Band bottom of a tetragonal array of antidots with space group P4̄

A particle in the infinite continuum has H = −∇²/(4π²) + V. The cell is spanned by perpendicular vectors of lengths 1, 1 and 1.25. With centres in fractional coordinates, V = 10 in cubes of side 0.38 (parallel to the axes) centred at (0.15, 0.8, 0.8), (0.2, 0.15, 0.2), (0.8, 0.85, 0.2) and (0.85, 0.2, 0.8); and V = 0 elsewhere. Bound its least energy E₀.

Bounds are rounded outwards (lower ones down, upper ones up), and each term in a sum's upper bound is rounded up. Percentage widths come from the printed numbers.

The cubes fill f = 4×0.38³/1.25 ≈ 0.17559 of the cell. So ⟨V⟩ ≈ 1.7559, its variance is σ² ≈ 14.476, and 0 ≤ E₀ ≤ 1.76. Wave vectors are listed in the reciprocal basis, so exp(2πi G·r) is periodic for integers G = (h, j, l), and |G|² = h² + j² + 0.64l². The ground state is periodic, and every wave but the constant has kinetic energy t = |G|² ≥ 0.64. Temple's bound fails, since 0.64 doesn't exceed ⟨V⟩. Capping all those t at 0.64 lowers H to 0.64 + V minus 0.64 times the projector on the constant. So E is a lower bound if 0.64 + V − E is positive, with harmonic mean at least 0.64. At E = 0.1 that mean is 1/(0.17559/10.54 + 0.82441/0.54) ≈ 0.648.

The Fourier coefficients are V(G) = V f F S, where F is the product of sin x/x at x = π × side × each Cartesian component of G, and S is the mean of exp(−2πi G·r) over the centres. Let w sum |V(G)|² over a set of equivalent G, so that by Parseval the w total σ². Off the constant, H ≥ t, so by the Schur complement any E below 0.64 with Σ w/(t − E) ≤ ⟨V⟩ − E is a lower bound. Try E = −1.55, with F and w calculated from unrounded values:

G | count | t | F | S | w | w/(t + 1.55) ≤
(0, 0, 1) | 2 | 0.64 | 0.855 | 0.309 | 0.430 | 0.197
(1, 0, 0) | 4 | 1 | 0.779 | 0.448 | 1.504 | 0.590
(1, 0, 1) | 8 | 1.64 | 0.666 | 0.139 + 0.133i | 0.402 | 0.127
(1, 1, 0) | 4 | 2 | 0.607 | 0.182 | 0.150 | 0.043
(0, 0, 2) | 2 | 2.56 | 0.494 | −0.809 | 0.9837 | 0.240
(1, 1, 1) | 8 | 2.64 | 0.518 | 0.056 + 0.732i | 3.572 | 0.853
(1, 0, 2) | 8 | 3.56 | 0.385 | −0.363 + 0.082i | 0.504 | 0.099
(2, 0, 0) | 4 | 4 | 0.287 | −0.559 | 0.317 | 0.058

The remaining 6.613, or 46% of σ², has t ≥ 4.56 and adds at most 1.083. The total, 3.290, is under ⟨V⟩ − E ≥ 3.305, so E₀ ≥ −1.55, which is worse than 0.1, and even than min V.

Now keep all waves below t = Λ, and write [g] for a function's matrix in them. Schur's bound subtracts ([V²] − [V]²)/(Λ − E) from [V]. Capping the kinetic energy at Λ replaces [V] by [1/(Λ + V − E)]⁻¹ − Λ + E, since a positive g is at least [1/g]⁻¹. Either way, E is a lower bound if t plus that matrix has no eigenvalue below E.

waves | Λ | Ritz (upper) | Schur | capped | width/(⟨V⟩ − E₀) | time
1 | 0.640 | 1.76 | −2.65 | 0.10 | 126% | 3 ms
19 | 2.56 | 0.78 | −1.48 | 0.29 | 37% | 6 ms
41 | 4.56 | 0.48 | −0.20 | 0.35 | 9.9% | 8 ms
139 | 9.64 | 0.458 | 0.322 | 0.392 | 5.0% | 46 ms
399 | 18.2 | 0.439 | 0.404 | 0.413 | 2.0% | 0.6 s
1011 | 33.4 | 0.437 | 0.420 | 0.423 | 1.1% | 9.5 s

So 0.423 ≤ E₀ ≤ 0.437. The table's percentages take ⟨V⟩ − E₀ as 1.3189. From 139 waves on, the width falls about as Λ^−1.2. The Ritz state has kinetic energy 0.31, and 1.3% of its weight in the cubes, which fill 18%.

Second-order perturbation theory has Σw/t ≈ 0.672 + 1.504 + 0.245 + 0.075 + 0.384 + 1.353 + 0.142 + 0.079, plus at most 1.451. Its energy, in [−4.15, −2.69], is provably too low.

At other strengths:

V scaled by | ⟨V⟩ | capped, one wave | E₀ from 399 waves
−1 | −1.76 | −9.48 | [−7.04, −6.84]
0.25 | 0.44 | 0.09 | [0.243, 0.249]
1 | 1.76 | 0.10 | [0.413, 0.439]
4 | 7.02 | 0.11 | [0.515, 0.602]